Weighted clusters for the spin-1/2 Heisenberg model in a field on the Shastry–Sutherland lattice with centred triangles, J = (1, 1, 1, 1), h = 2

Spins 1/2 sit on the infinite Shastry–Sutherland lattice with centred triangles. Its 2D cell has eight sites (A1 to A4, B1 to B4), and A2(0,−1) is A2 shifted by (0,−1) cells. Each cell's 22 bonds form four symmetry classes:
class 1, J₁ = 1: A1–A2, A1–A2(0,−1), A1–A3, A1–A3(1,0), A2–A4, A2–A4(1,0), A3–A4, A3–A4(0,−1) (making a connected net)
class 2, J₂ = 1: A1–A4, A2–A3(1,1) (making dimers)
class 3, J₃ = 1: A1–B3, A2–B1, A3–B2, A4–B4 (spokes, making dimers)
class 4, J₄ = 1: A1–B1, A1–B2, A2–B3(0,1), A2–B4(1,0), A3–B3(−1,0), A3–B4(0,−1), A4–B1, A4–B2 (spokes, making squares)
H = Σ J Sᵢ·Sⱼ − h Σ Sᶻᵢ counts each bond once, with h = 2 and ħ = 1. Bound the ground-state energy per site, e.

Bounds are rounded outwards (lower ones down, upper ones up). Gaps and percentages come from the printed numbers.

Let c₁, c₂, c₃, c₄ be the means of ⟨S·S⟩ over each class and m(A), m(B) those of ⟨Sᶻ⟩ over each letter's sites. Then e = c₁ + 0.25 c₂ + 0.5 c₃ + c₄ − m(A) − m(B). Let each bond take the field 0.25 |J| from an A site and (2/3)|J| from a B site. One bond splits by its total Sᶻ, with levels −0.75, 0.25, 0, 0.5 in classes 1 and 2; −19/24, 7/24, −5/24, 17/24 in classes 3 and 4. Term by term, e ≥ −(5/4) × 0.75 − (3/2) × 19/24 = −2.1250.

Any state bounds e from above. These repeat a unit along the given cell vectors, perhaps with commuting or disjoint gates on top, so that interval arithmetic can evaluate them on the infinite lattice.
optimized unit | repeated by | e ≤
eight unentangled spins | (1,0) (0,1) | −0.7120
eight spins with 22 commuting gates exp(−iθSᶻSᶻ), one a bond, in local axes | (1,0) (0,1) | −0.8034
one 16-site cluster | (1,0) (0,2) | −0.7972
one 16-site cluster joined by three 4-site gates | (1,1) (1,−1) | −0.8146

For Anderson's cluster bound, spread one cell's total couplings, 8 for c₁, 2 for c₂, 4 for c₃, 8 for c₄, −8 for m(A) and −8 for m(B), over the matching terms in a cluster, to make an operator W. Averaged over its symmetry copies, ⟨W⟩ = 8e in the ground state, so e ≥ λ/8 for its lowest eigenvalue λ. The weights can be tuned, and other terms added with weights that cancel over equivalent places, since neither changes that average. These are six of 50 clusters tried with tuned weights, each the best trade-off of bound and simplicity in its size range, except V, picked as a weaker contrast:
I, A1 with five of its eight neighbours: A1, B3, A2(0,−1), A3(1,0), A2, A3
II, a class-4 bond with six of its seven neighbours: A1, B1, A2, A4, B3, A3(1,0), A2(0,−1), A3
III, A1 with its eight neighbours and one further site: A1, B3, A4, A2(0,−1), A3(1,0), A4(1,−1), B1, B2, A2, A3
IV, a class-2 bond with its ten neighbours: A1, A4, B1, B2, A2, A3, B3, B4, A2(−1,0), A2(0,−1), A3(1,0), A3(0,1)
V, a class-1 square with eight of its 16 neighbours: A1, A2, A4(1,0), A3(1,0), B1, B3, B2(1,0), B4(1,0), A4, A1(1,0), A2(0,−1), A3(1,1)
VI, a class-2 bond with its ten neighbours and two further sites: A1, A4, B1, B2, A2, A3, B3, B4, A2(−1,0), A2(0,−1), A3(1,0), A3(0,1), A1(−1,1), A4(1,−1)

The table has certified lower bounds on e, with the number of free weights in brackets. The gap is from a row's best bound to the best trial state's energy, relative to that energy's magnitude, 0.8146.
cluster | sites | bonds by class | equal weights | tuned weights | added pair terms | added three-site terms | gap | seconds
I | 6 | 4+1+1+2 | −1.1546 | −0.8916 (3) | −0.8909 (5) | none free | 9.4% | 0.3
II | 8 | 6+2+2+4 | −1.0100 | −0.8714 (16) | −0.8692 (44) | −0.8671 (129) | 6.4% | 2
III | 10 | 8+2+3+6 | −1.0126 | −0.8634 (12) | −0.8609 (30) | −0.8599 (71) | 5.6% | 5
IV | 12 | 8+3+4+8 | −1.0531 | −0.8613 (7) | −0.8605 (15) | −0.8601 (25) | 5.6% | 4
V | 12 | 8+4+4+8 | −0.9511 | −0.8896 (3) | −0.8826 (9) | −0.8822 (24) | 8.3% | 2
VI | 14 | 12+3+4+8 | −1.0099 | −0.8609 (9) | −0.8571 (23) | not run | 5.2% | 10
On VI, tuned weights close 76% of the gap from −1.0099 and added pair terms 1.9%. The 10 sites of III beat the 12 of V by 0.0223.

Number the sites of IV from 1 to 12. Each row's terms share its weight evenly.
for | terms | equal weight | mean in a ground state of that W | tuned weight
c₁ | 1–5, 1–6, 2–5, 2–6 | 4 | −0.321 | 4.14
c₁ | 1–10, 1–11, 2–9, 2–12 | 4 | −0.354 | 3.86
c₂ | 1–2 | 2/3 | 0.194 | 0.96
c₂ | 9–12, 10–11 | 4/3 | 0.250 | 1.04
c₃ | 1–7, 2–8 | 2 | −0.290 | 2.23
c₃ | 3–5, 4–6 | 2 | 0.249 | 1.77
c₄ | 1–3, 1–4, 2–3, 2–4 | 4 | −0.288 | 4.26
c₄ | 7–10, 7–11, 8–9, 8–12 | 4 | 0.248 | 3.74
m(A) | 1, 2 | −2 | −0.384 | −4.33
m(A) | 5, 6 | −2 | 0.464 | −1.22
m(A) | 9, 10, 11, 12 | −4 | 0.475 | −2.45
m(B) | 3, 4 | −4 | 0.480 | −3.46
m(B) | 7, 8 | −4 | 0.490 | −4.54
Equal weights let m(A) be −0.384 on site 1 but 0.475 on the equivalent site 9. Tuning gives these two terms the weights −2.2 and −0.61, and both means become 0.033 in a mixture of the tuned W's lowest states. For total Sᶻ = 2, 3, 4, 5, 6, W's lowest levels are −6.8899, −6.8909, −6.8917, −5.1587, −2.5000, and no other sector goes below the least of them. With these rounded weights, interval Cholesky factorization proves W ≥ −6.8917, so e ≥ −0.8615. The table's −0.8613 comes from a separate certificate, with the weights tuned to seven decimals.

That optimum still tells apart operators that the lattice makes equivalent. Added terms equalize the set below, the best of up to four tried, using one of the eight further free weights.
added terms | mean beforehand | weight
Sᶻ₁Sᶻ₅, Sᶻ₁Sᶻ₆, Sᶻ₂Sᶻ₅, Sᶻ₂Sᶻ₆ | −0.127 | −0.646
Sᶻ₁Sᶻ₁₀, Sᶻ₁Sᶻ₁₁, Sᶻ₂Sᶻ₉, Sᶻ₂Sᶻ₁₂ | −0.121 | 0.646
The 13 earlier weights are now 4.295, 3.705, 0.934, 1.066, 2.298, 1.702, 4.065, 3.935, −4.254, −1.115, −2.631, −3.255, −4.745. With this rounding, W ≥ −6.8884, so e ≥ −0.8611, a gain of 0.0004. The table's −0.8605 comes from a separate certificate, with all 15 free weights tuned to seven decimals.

The best lower bound is the table's entry for VI with added pair terms, whose certificate isn't printed. So −0.8571 ≤ e ≤ −0.8146, which is 0.1026 to 0.1451 below the unentangled state's −0.7120. Diagonalizing 16 sites with periods (1,1) (1,−1) gives an uncertified −0.8466.
uncertified mean | optimum of cluster VI | best trial state | difference × coefficient in e
c₁ | −0.3329 | −0.2837 | 0.0492
c₂ | 0.1574 | 0.1872 | 0.0075
c₃ | 0.0174 | −0.0573 | −0.0374
c₄ | −0.0710 | −0.0491 | 0.0219
m(A) | 0.0368 | 0.0352 | 0.0016
m(B) | 0.4644 | 0.4648 | −0.0004
The last column adds up to 0.0424, which differs from cluster VI's gap of 0.0425 owing to rounding.

Retuning cluster IV, without added terms, at other values of h gives these bounds, beside some of its uncertified means:
h | e ≥ | m(A) | m(B)
0.5 | −0.5621 | −0.07 | 0.35
1 | −0.6429 | −0.04 | 0.41
1.5 | −0.7444 | −0.003 | 0.44
2.5 | −0.9930 | 0.08 | 0.48
3 | −1.1398 | 0.13 | 0.49
4 | −1.4731 | 0.24 | 0.50
Used as a trial state at another h, the original ground state has energy e + (−0.5 m(A) − 0.5 m(B))(h − 2), which can't be below that row's bound. Since e ≤ −0.8146, h = 3 gives 0.5 m(A) + 0.5 m(B) ≤ (−1.1398 + 0.8146)/(−1) ≤ 0.326 and h = 1 gives 0.5 m(A) + 0.5 m(B) ≥ (−0.6429 + 0.8146)/1 ≥ 0.171.